Four strictly correlated electrons in a Gaussian cloud with a Gaussian core

In continuous three-dimensional space, four electrons have a density ρ that is the sum of a part ∝ exp(−r²), holding 1.5, and a part ∝ exp(−r²/4), holding 2.5. Pairs at distance d repel with w = exp(−d/5)/d. V is the least mean repulsion of any plan, a joint distribution of the 4 positions with density ρ.

Bounds on V are rounded outwards (lower ones down, upper ones up), and percentages come from the printed numbers.

A first bound uses only ∫r²ρ = 1.5·1.5 + 2.5·6 = 17.25. As Σ_{i<j} d² = 4Σ|r_i|² − |Σr_i|², the mean d² of the 6 pairs is at most (2/3)·17.25 = 11.5, and since w is falling and convex in d², V is at least 6 times w at that d²: V ≥ 0.89.

Upper bounds. The mean number N(r) within r is 1, 2, … at r = 1.09, 1.65, 2.44. Cut ρ into 1600 thin shells of equal weight, deal them into 400 equally likely configurations, optimize each one's angles and rotate it at random. Placing electrons at N(r) = t, 1 + t, 2 + t, … for 0 < t < 1 gives V ≤ 1.247692, the zigzag t, 2 − t, 2 + t, 4 − t gives 1.211964, and annealing the deal gives 1.207710 (5 s).

Lower bounds. Suppose w ≥ g = u(r) + u(r′) + Σ_{l≤L} K_l(r, r′) P_l(cos θ) at all radii and mutual angles θ, where each kernel K_l is positive semidefinite. Summed over all pairs and self-pairs, its term is a sum of squared multipole moments, which average at least those of ρ (zero for l > 0). So V ≥ 3∫ρu + ½∬ρρK₀ − ½Σ∫ρK_l(r, r). A semidefinite program finds g in 18 radial splines, and interval arithmetic checks it everywhere, lowering it slightly where needed. Gaps to the best plan are relative to its repulsion:
L | unknowns | V ≥ | gap | time | g at r = r′ = 1.6
0 | 171 | 0.949794 | 21% | 5 s | 0.165
1 | 342 | 1.207539 | 0.014% | 5 s | 0.269 + 0.127 cos θ
2 | 513 | 1.207551 | 0.013% | 5 s | 0.269 + 0.127 cos θ
3 | 684 | 1.207553 | 0.013% | 7 s | 0.269 + 0.126 cos θ
Terms of g under 0.0005 in size are left out.

So 1.207553 ≤ V ≤ 1.207710. What follows is uncertified.

The bound's derivative approximates the Kantorovich potential v = δV/δρ; a trap −v would balance the repulsion. The last three columns are averages over the best plan, for an electron at r and for the count within r:
r | N(r) | ρ | v − v(3.7) | outward force | distance to nearest neighbour | count's variance
0.56 | 0.20 | 0.25 | 0.839 | 0.27 | 2.1 | 0.16
0.86 | 0.60 | 0.18 | 0.744 | 0.35 | 1.9 | 0.24
1.1 | 1.03 | 0.12 | 0.659 | 0.36 | 2.0 | 0.27
1.3 | 1.40 | 0.086 | 0.586 | 0.36 | 2.1 | 0.36
1.5 | 1.75 | 0.060 | 0.515 | 0.35 | 2.1 | 0.55
1.8 | 2.23 | 0.036 | 0.415 | 0.32 | 2.2 | 0.57
2.1 | 2.62 | 0.022 | 0.325 | 0.28 | 2.3 | 0.40
2.4 | 2.96 | 0.014 | 0.245 | 0.25 | 2.6 | 0.27
2.9 | 3.40 | 0.0069 | 0.133 | 0.20 | 2.9 | 0.24
3.7 | 3.81 | 0.0018 | 0 | 0.14 | 3.8 | 0.16

How closely the rounded series for g follow w at r = r′ = 1.6:
θ | w | L = 1 | L = 2 | L = 3
15° | 2.202 | 0.392 | 0.392 | 0.391
30° | 1.023 | 0.379 | 0.379 | 0.378
45° | 0.639 | 0.359 | 0.359 | 0.358
60° | 0.454 | 0.333 | 0.333 | 0.332
75° | 0.348 | 0.302 | 0.302 | 0.302
90° | 0.281 | 0.269 | 0.269 | 0.269
105° | 0.237 | 0.236 | 0.236 | 0.236
120° | 0.207 | 0.206 | 0.206 | 0.206
150° | 0.174 | 0.159 | 0.159 | 0.160
180° | 0.165 | 0.142 | 0.142 | 0.143

Each program's dual is a relaxed pair distribution. In any plan 4 + 2⟨Σ_{i<j} P_l(cos θ)⟩ is a mean square, but these distributions need to keep it nonnegative only for l ≤ L:
l | L = 1 | L = 2 | L = 3 | plan
1 | 0.2 | 0.2 | 0.2 | 0.2
2 | 0.6 | 0.6 | 0.6 | 0.5
3 | 7 | 7 | 7 | 8
4 | 5 | 5 | 5 | 4
5 | 1.6 | 1.6 | 1.7 | 2.1
6 | 5 | 5 | 5 | 5

Some of the plan's configurations, as radii and angles from the outermost, with their repulsion before rounding:
2.4 at 0°, 2.1 at 114°, 2.0 at 113°, 0.43 at 96°: repulsion 1.22
3.0 at 0°, 1.8 at 111°, 1.7 at 110°, 0.65 at 83°: repulsion 1.22
3.4 at 0°, 1.6 at 109°, 1.5 at 106°, 0.80 at 83°: repulsion 1.22
2.8 at 0°, 2.4 at 120°, 1.0 at 98°, 0.92 at 95°: repulsion 1.22
2.8 at 0°, 2.5 at 120°, 1.0 at 98°, 0.92 at 96°: repulsion 1.22